Three electrons on a sphere around a monopole

Three electrons move on a continuous sphere of radius R = 1 bohr, pierced evenly by one flux quantum (all Landau levels, no Zeeman term). In units of R and ħ²/mR², and with kinetic momenta π, H = Σ½πᵢ² + ΣV over three pairs, with V = 1/r along the chord r. E is the lowest level with S = 1/2, L = 1/2.

Bounds are rounded outwards (lower ones down, upper ones up). Gaps come from the printed numbers.

Shells l = 1/2, 3/2, 5/2, 7/2, … have energies 0.25, 1.75, 4.25, 7.75, … This symmetry first occurs in the configuration (1/2)³, and has 1, 1, 2, 1, 2, 2, 2, … multiplets at kinetic energies 0.75, 2.25, 3.75, 5.25, 6.25, 7.75, 8.75, … So r ≤ 2 gives E ≥ 0.75 + 3 × 0.5 = 2.25.

In Legendre polynomials 1/r = ΣPₖ and r = 4/3 − (4/5)P₁ − (4/21)P₂ − … By exchange symmetry and angular momentum J, that state and the first of some other symmetries have these numbers of pairs.
pair | J | ⟨1/r⟩ = ⟨P₀⟩ + ⟨P₁⟩ + … | ⟨r⟩ | S = 1/2, L = 1/2 | S = 3/2, L = 3/2 | S = 1/2, L = 5/2
(1/2)², antisymmetric | 0 | 1 − 1/3 = 2/3 | 8/5 | 3/2 | 1 | 0
(1/2)², symmetric | 1 | 1 + 1/9 = 10/9 | 56/45 | 3/2 | 0 | 1
(1/2)(3/2), antisymmetric | 1 | 1 + 0 − 1/5 = 4/5 | 48/35 | 0 | 3/4 | 0
(1/2)(3/2), antisymmetric | 2 | 1 − 4/15 − 1/25 = 52/75 | 272/175 | 0 | 5/4 | 3/2
(1/2)(3/2), symmetric | 2 | 1 + 2/5 + 1/25 = 36/25 | 176/175 | 0 | 0 | 1/2
For S = 1/2, L = 1/2, first order is 0.75 + 1 × (1.0000 + 1.6667), so E ≤ 3.417. Bazley's V ≥ Π(ΠV⁻¹Π)⁻¹Π, with Π projecting on this configuration, puts 1/⟨r⟩ for ⟨1/r⟩, giving 0.75 + 1 × (0.9375 + 1.2054) ≈ 2.893, but the untouched levels start at 2.25, so only that much is proved.

Projecting V + c on all products under a kinetic cut leaves the others above cut − 3c. For example 1/(V + 10.3) ≈ 0.0891 − 0.00647P₁ − 0.00547P₂ − 0.00473P₃ − … Against Rayleigh–Ritz there, relative to the Coulomb shift 2.44:
cut | multiplets | c | lower | upper | gap | time
3.75 | 2 | 0.1 | 2.980 | 3.331 | 14% | 8 ms
7.75 | 7 | 1.5 | 3.126 | 3.210 | 3.4% | 40 ms
12.75 | 16 | 3.1 | 3.150 | 3.194 | 1.8% | 80 ms
20.75 | 33 | 5.8 | 3.161 | 3.189 | 1.1% | 0.31 s
34.25 | 69 | 10.3 | 3.168 | 3.187 | 0.78% | 2.0 s
At the last cut c = 0 would give 3.149. Altogether 3.168 ≤ E ≤ 3.187. In the trial state's main configurations, the projected (and trial) state has weight 0.944 (0.938) in (1/2)³, 0.030 (0.033) in (1/2)²(3/2), 0.022 (0.024) in (1/2)(3/2)², 0.003 (0.003) in (1/2)(3/2)(5/2) and 0.001 (0.001) in (1/2)(5/2)², and its pairs average P₁ ≈ −0.206 (−0.209), P₂ ≈ −0.025 (−0.028) and P₃ ≈ −0.002 (−0.003).

The same method encloses those other symmetries' lowest levels.
symmetry | first in | first order | lowest level | against E
S = 3/2, L = 3/2 | (1/2)²(3/2) | 2.25 + 1 × (0.6667 + 0.6000 + 0.8667) ≈ 4.383 | [4.35198, 4.35270] | 1.16498 to 1.18470 above
S = 1/2, L = 5/2 | (1/2)²(3/2) | 2.25 + 1 × (1.1111 + 1.0400 + 0.7200) ≈ 5.121 | [4.805, 4.834] | 1.618 to 1.666 above